Linear H₄³⁺ along a magnetic field of 2.4e10 T

Nuclei of charges 1, 1, 1 and 1 are fixed on the z axis at −0.075, −0.025, 0.025 and 0.075, at distances r₁, r₂, r₃ and r₄ from the electron. In atomic units the nonrelativistic electron has H = ½(p + A)² − 50000 − 1/r₁ − 1/r₂ − 1/r₃ − 1/r₄, with A = 50000(−y, x, 0), so B = 100000, and the lowest Landau level is at 0. In the 3D continuum, enclose E, the lowest level with L_z = 0.

Bounds, including those on constants and percentages, are rounded outwards (lower ones down, upper ones up), as are the least and greatest depths. Gaps and percentages come from the printed numbers.

A share 0.018 of p²/2 holds the united charge's level n = 1 at −8/0.018, and lowers the Landau level by 50000(1 − √0.982) ≈ 452, so E ≥ −897.

The Landau level n costs 100000n. Let Vₙ(z) be the attraction's element between levels 0 and n. A unit charge at the origin has V₀ = √50000·g, with ζ = √50000·|z| and g = √π exp(ζ²) erfc ζ. That peaks at √(50000π) ≤ 397, where (Vₙ/V₀)² = 1/4, 9/64 and 25/256 for n = 1, 2, 3, and falls as 1/|z| − 0.00001/|z|³. On n ≥ 1, a computed matrix norm gives 1/r ≤ 1.61n√B, so the attraction uses at most 4·1.61/√100000 ≤ 0.021 of those levels' cost. Completing the square on them puts E between the lowest levels of the 1D wells V₀ (of all the nuclei) and
  W = V₀ + Y/0.979,  Y = Σ Vₙχₙ over all n ≥ 1.
Freezing z gives χₙ = Vₙ/(100000n), and Schur's test allows the smoothed χₙ = (100000n + ½p_z²)⁻¹Vₙ. The table's Y is summed from unrounded Vₙ.
z | axial attraction | V₀ | V₁ | V₂ | frozen Y | smoothed Y
0 | 107 | 105 | 1.22 | 0.050 | 1.5e-5 | 1.6e-5
0.025 | ∞ | 446 | 198 | 150 | 0.69 | 0.35
0.05 | 101 | 100 | 1.20 | 0.050 | 1.4e-5 | 1.6e-5
0.075 | ∞ | 433 | 198 | 150 | 0.69 | 0.35
0.076 | 1040 | 349 | 122 | 78 | 0.20 | 0.16
0.077 | 536 | 291 | 78.7 | 42 | 0.075 | 0.076
0.079 | 285 | 216 | 36.2 | 14 | 0.014 | 0.019
0.083 | 158 | 144 | 10.6 | 2.3 | 0.0012 | 0.0018
0.095 | 78.5 | 77.3 | 1.13 | 0.068 | 1.3e-5 | 1.5e-5
0.155 | 30.1 | 30.1 | 0.0264 | 1.0e-4 | 7.0e-9 | 7.0e-9

The nodes of u″ = −q²u, q² = 2(depth + ε), count the levels below ε. Take ε = −171 with the frozen W's greatest depth in each step, and ε = −80 with V₀'s least. Start from u′(0) = 0, by symmetry, and carry q and u′/u unrounded.
z | greatest | q | final u′/u | least | q | final u′/u
0 to 0.016 | 153 | 6.00i | 0.574 | 105 | 7.07 | −0.803
0.016 to 0.022 | 264 | 13.6 | −0.542 | 152 | 12.0 | −1.68
0.022 to 0.025 | 447 | 23.5 | −2.20 | 263 | 19.1 | −2.79
0.025 to 0.029 | 447 | 23.5 | −4.46 | 231 | 17.4 | −4.05
0.029 to 0.04 | 232 | 11.0 | −6.11 | 116 | 8.49 | −5.07
0.04 to 0.06 | 117 | 10.4i | −4.52 | 99.9 | 6.31 | −6.53
0.06 to 0.071 | 221 | 10.0 | −5.92 | 111 | 7.87 | −7.78
0.071 to 0.076 | 434 | 22.9 | −8.83 | 220 | 16.7 | −9.55
0.076 to 0.082 | 350 | 18.9 | −11.6 | 156 | 12.3 | −11.1
0.082 to 0.1 | 157 | 5.29i | −14.0 | 66.3 | 5.23i | −13.2
Beyond 0.1 the depths 66.5 and 0 add a node if u′/u < −14.5 and −12.6. With 0 and 1 nodes in z > 0, −171 ≤ E ≤ −80.

With fine steps, and χ₁ to χ_N smoothed and used in the trial f(z)(|0⟩ + Σχₙ|n⟩):
N | lower | upper | gap/binding | seconds
0 | −115.823 | −115.792 | 0.027% | 1
1 | −115.819 | −115.804 | 0.013% | 0.9
3 | −115.818 | −115.807 | 0.0095% | 0.9
10 | −115.8171 | −115.8084 | 0.0075% | 1
40 | −115.8170 | −115.8087 | 0.0072% | 0.9
Relative gaps use the electron's binding energy at the best upper bound, 115.8087, or about 3150 eV. The adiabatic approximation, which keeps V₀ alone, has its level between −115.8001 and −115.7924. So the fine steps account for a gap of at most 0.0067%, and that approximation misses between 0.0074% and 0.022% of the binding. The binding energy is overstated 7.7 times by the shared kinetic energy.

The adiabatic state has ⟨V₀⟩ ≈ 142 and √⟨z²⟩ ≈ 0.0711 (uncertified), and rms distance from the axis √(2/100000) ≈ 0.00447.

At spacing R the nuclei repel with (13/3)/R:
R | E from | to | total from | to
0.0125 | −178.794 | −178.779 | 167.872 | 167.888
0.025 | −151.993 | −151.981 | 21.340 | 21.353
0.0375 | −131.401 | −131.391 | −15.846 | −15.835
0.05 | −115.817 | −115.808 | −29.151 | −29.141
0.075 | −94.172 | −94.164 | −36.395 | −36.386
0.1 | −79.953 | −79.946 | −36.620 | −36.612
0.2 | −52.207 | −52.202 | −30.541 | −30.535
So among equal spacings the total has a local minimum between R = 0.075 and 0.2. A lone H with L_z = 0 has its lowest level between −23.894 and −23.890, so at R = 0.1 the ion lies at least 12.7 below that and distant bare nuclei. The loss of a single nucleus isn't tested.